Rydberg blockade on an 11-site fragment of the face-centred cubic lattice, at detuning Δ = 1

Among 11 atoms, the blockaded pairs are the path 5–6–…–9, 1–2, 1–3, 2–3, 2–4, 3–4, 4–7, 4–8, 4–9, 5–10, 6–10, 7–10, 7–11, 8–11, 9–11. No such pair may be doubly excited. In units of half the Rabi frequency, H = −Σ σˣᵢ − Δk on the allowed configurations, where k counts excited atoms and Δ = 1. Bound the lowest energy E₀.

Bounds, including those on Hψ/ψ, ⟨k⟩ and the cliques' levels, are rounded outwards (lower ones down, upper ones up). Widths come from the printed bounds.

Keeping the blockade only inside the cliques {1,2,3}, {4,9}, {5,6,10}, {7,8,11} enlarges the space, which can only lower the energy. Each clique is then a superatom whose drive grows as √size, with lowest level −(1 + √(1 + 4×3))/2 > −2.303 and −(1 + √(1 + 4×2))/2 = −2, so E₀ ≥ −3×2.303 − 2 = −8.909.

Off-diagonal elements are ≤ 0, so E₀ ≥ min Hψ/ψ for any ψ > 0 (Barta). The N(k) configurations with k excitations leave at most F(k) atoms free to be excited. Take ψ = 0.82ᵏ. Then Hψ/ψ (last column) is lowest for an excited set that leaves the most free:
k | N | such a set | its free atoms | F | −k/0.82 − k − 0.82F ≥
0 | 1 | {} | {1…11} | 11 | −9.02
1 | 11 | {1} | {4…11} | 8 | −8.78
2 | 37 | {1,5} | {4,7,8,9,11} | 5 | −8.54
3 | 41 | {1,4,11} | {5,6,10} | 3 | −9.12
4 | 6 | {1,4,5,11} | {} | 0 | −8.88
So this ψ gives E₀ ≥ −9.12. From above, ψ = 0.75ᵏ weights the rows by N×0.5625ᵏ ≈ 1, 6.19, 11.7, 7.30, 0.601. The unrounded weights give ⟨k⟩ ≥ 2.011, so E₀ ≤ −(1 + 2/0.75)⟨k⟩ ≤ −7.37.

Now let ψ be any function of k. Barta gives E₀ ≥ −8.86 if every ratio r(k) = ψ(k+1)/ψ(k) has F(k)r(k) ≤ 8.86 − k − k/r(k−1). Rounding each down:
  r(0) = 8.86/11 → 0.805
  r(1) = (8.86 − 1 − 1/0.805)/8 → 0.827
  r(2) = (8.86 − 2 − 2/0.827)/5 → 0.888
  r(3) = (8.86 − 3 − 3/0.888)/3 → 0.827
and finally 8.86 − 4 − 4/0.827 ≈ 0.023 ≥ 0. This is a tridiagonal eigenproblem with squared off-diagonals (k+1)F(k) = 11, 16, 15, 12. Rayleigh's upper bound replaces F(k) by its mean (k+1)N(k+1)/N(k), giving 11, 2²×37/11 ≈ 13.5, 3²×41/37 ≈ 9.97, 4²×6/41 ≈ 2.34.

Or each excited atom brings its own factor:
atoms | neighbours | factor | true occupation ≈
1, 5 | 1: {2,3} | 0.92 | 0.39
2, 3, 6, 10 | 2: {1,3,4} | 0.7 | 0.12
9, 11 | 9: {4,8,11} | 0.92 | 0.28
8 | 8: {4,7,9,11} | 0.35 | 0.06
4, 7 | 4: {2,3,7,8,9} | 0.92 | 0.21
Of the 96 configurations, none is worse than the first of these three:
  {2,6,8} excited, none free: −3 − 2/0.7 − 1/0.35 ≥ −8.715
  {2,5,7,9} excited, none free: −4 − 1/0.7 − 3/0.92 ≥ −8.690
  none excited, all free: −6×0.92 − 4×0.7 − 0.35 ≥ −8.670
So E₀ ≥ −8.715, against −9.12 with one factor.

Barta's and Rayleigh's bounds, each optimized separately, with parameters counted after symmetry and widths relative to the 3.5908 that driving provably gains below −4:
  ψ(k), from the two tridiagonal eigenvalues (4 parameters): [−8.8545, −7.4100], 40%
  a factor per excited atom (5 parameters): [−8.6837, −7.4812], 33%
  × a function of k (8 parameters): [−8.3232, −7.5072], 23%
  × a factor per free atom (11 parameters): [−7.7521, −7.5795], 4.8%
  × second-neighbour pair factors (14 parameters): [−7.7499, −7.5806], 4.7%
  eigenvector (all 96 configurations): [−7.5909, −7.5908]

Elsewhere ψ(k) gives [−2.37, −2.26] at Δ = −4, [−6.52, −5.60] at Δ = 0, [−11.75, −9.85] at Δ = 2 and [−80.60, −80.11] at Δ = 20. For large Δ the ends approach −4Δ − 12/Δ and −4Δ − 2.34/Δ.